Euler–Rayleigh sums for a finite-range well in two dimensions

(a) A particle in two dimensions has H = p² − λv, with ħ = 1, v = 1 + r² for r < 1 and v = 0 beyond. Enclose the coupling λ₁ above which it has a negative level with angular momentum ℓ = 3. Also bound the next such coupling λ₂ with the same symmetry.
(b) As in (a), with v = 1 + 2r² in place of 1 + r².
(c) As in (a), with v = 1 + 3r² in place of 1 + r².

Bounds are rounded outwards (lower ones down, upper ones up). Gaps and percentages come from the rounded numbers as printed.

(a) Writing ψ = r³e^(3iθ)f(r) makes f a radial function in 8 dimensions, with ∇²f = f″ + 7f′/r and weight r⁷. At zero energy f ∝ 1/r⁶ outside, so f′(1) = −6f(1). The regular solution of −∇²f = λvf is Σ(−λ)ᵏfₖ, with f₀ = 1, and each rⁿ in vfₖ puts rⁿ⁺²/((n + 2)(n + 8)) into fₖ₊₁. With cₖ = fₖ(1) + fₖ′(1)/6, Σ(−λ)ᵏcₖ is entire of order ½ and equals Π(1 − λ/λⱼ). Newton's identities give sₖ = Σλⱼ⁻ᵏ, and sₖ^(−1/k) < λ₁ < sₖ₋₁/sₖ.

Order 1:
  f₁ = r²/16 + r⁴/40
  c₁ = 1/12 + 1/24 = 1/8
  s₁ = c₁ = 1/8
so λ₁ ≥ 8.

Order 2:
  f₂ = r⁴/640 + 7r⁶/5760 + r⁸/4480
  c₂ = 1/384 + 7/2880 + 1/1920 = 1/180
  s₂ = c₁s₁ − 2c₂ = 1/64 − 1/90 = 13/2880
so λ₁ ≥ 14.8 and λ₁ ≤ 27.7.

Order 3:
  f₃ = r⁶/46080 + r⁸/40320 + 29r¹⁰/3225600 + r¹²/967680
  c₃ = 1/23040 + 1/17280 + 29/1209600 + 1/322560 = 23/179200
  s₃ = c₁s₂ − c₂s₁ + 3c₃ = 13/23040 − 1/1440 + 69/179200 = 137/537600
so λ₁ ≥ 15.77 and λ₁ ≤ 17.72.

So 15.77 ≤ λ₁ ≤ 17.72, a gap of 12% of λ₁ itself. Numerically (uncertified) λ₁ ≈ 15.981. On the same scale the lower bounds 8.00, 14.80 and 15.77 miss it by 50%, 7.4% and 1.3%, and the upper bounds 27.70 and 17.72 by 73% and 11%.

Removing the first term from s₂, which works best, gives λ₂ ≥ (13/2880 − 1/17.72²)^(−1/2) ≥ 27.4, against about 49.2 (uncertified).

(b) Order 1:
  f₁ = r²/16 + r⁴/20
  c₁ = 1/12 + 1/12 = 1/6
  s₁ = c₁ = 1/6
so λ₁ ≥ 6.

Order 2:
  f₂ = r⁴/640 + 7r⁶/2880 + r⁸/1120
  c₂ = 1/384 + 7/1440 + 1/480 = 11/1152
  s₂ = c₁s₁ − 2c₂ = 1/36 − 11/576 = 5/576
so λ₁ ≥ 10.73 and λ₁ ≤ 19.2.

Order 3:
  f₃ = r⁶/46080 + r⁸/20160 + 29r¹⁰/806400 + r¹²/120960
  c₃ = 1/23040 + 1/8640 + 29/302400 + 1/40320 = 677/2419200
  s₃ = c₁s₂ − c₂s₁ + 3c₃ = 5/3456 − 11/6912 + 677/806400 = 1681/2419200
so λ₁ ≥ 11.29 and λ₁ ≤ 12.5.

So 11.29 ≤ λ₁ ≤ 12.50, a gap of 11% of λ₁ itself. Numerically (uncertified) λ₁ ≈ 11.410. On the same scale the lower bounds 6.00, 10.73 and 11.29 miss it by 47%, 6.0% and 1.1%, and the upper bounds 19.20 and 12.50 by 68% and 9.6%.

Removing the first term from s₂, which works best, gives λ₂ ≥ (5/576 − 1/12.5²)^(−1/2) ≥ 20.9, against about 37.7 (uncertified).

(c) Order 1:
  f₁ = r²/16 + 3r⁴/40
  c₁ = 1/12 + 1/8 = 5/24
  s₁ = c₁ = 5/24
so λ₁ ≥ 4.8.

Order 2:
  f₂ = r⁴/640 + 7r⁶/1920 + 9r⁸/4480
  c₂ = 1/384 + 7/960 + 3/640 = 7/480
  s₂ = c₁s₁ − 2c₂ = 25/576 − 7/240 = 41/2880
so λ₁ ≥ 8.38 and λ₁ ≤ 14.64.

Order 3:
  f₃ = r⁶/46080 + r⁸/13440 + 29r¹⁰/358400 + r¹²/35840
  c₃ = 1/23040 + 1/5760 + 29/134400 + 3/35840 = 119/230400
  s₃ = c₁s₂ − c₂s₁ + 3c₃ = 41/13824 − 7/2304 + 119/76800 = 1021/691200
so λ₁ ≥ 8.78 and λ₁ ≤ 9.638.

So 8.780 ≤ λ₁ ≤ 9.638, a gap of 9.7% of λ₁ itself. Numerically (uncertified) λ₁ ≈ 8.8621. On the same scale the lower bounds 4.800, 8.380 and 8.780 miss it by 46%, 5.4% and 0.93%, and the upper bounds 14.640 and 9.638 by 65% and 8.8%.

Removing the first term from s₂, which works best, gives λ₂ ≥ (41/2880 − 1/9.638²)^(−1/2) ≥ 16.9, against about 30.5 (uncertified).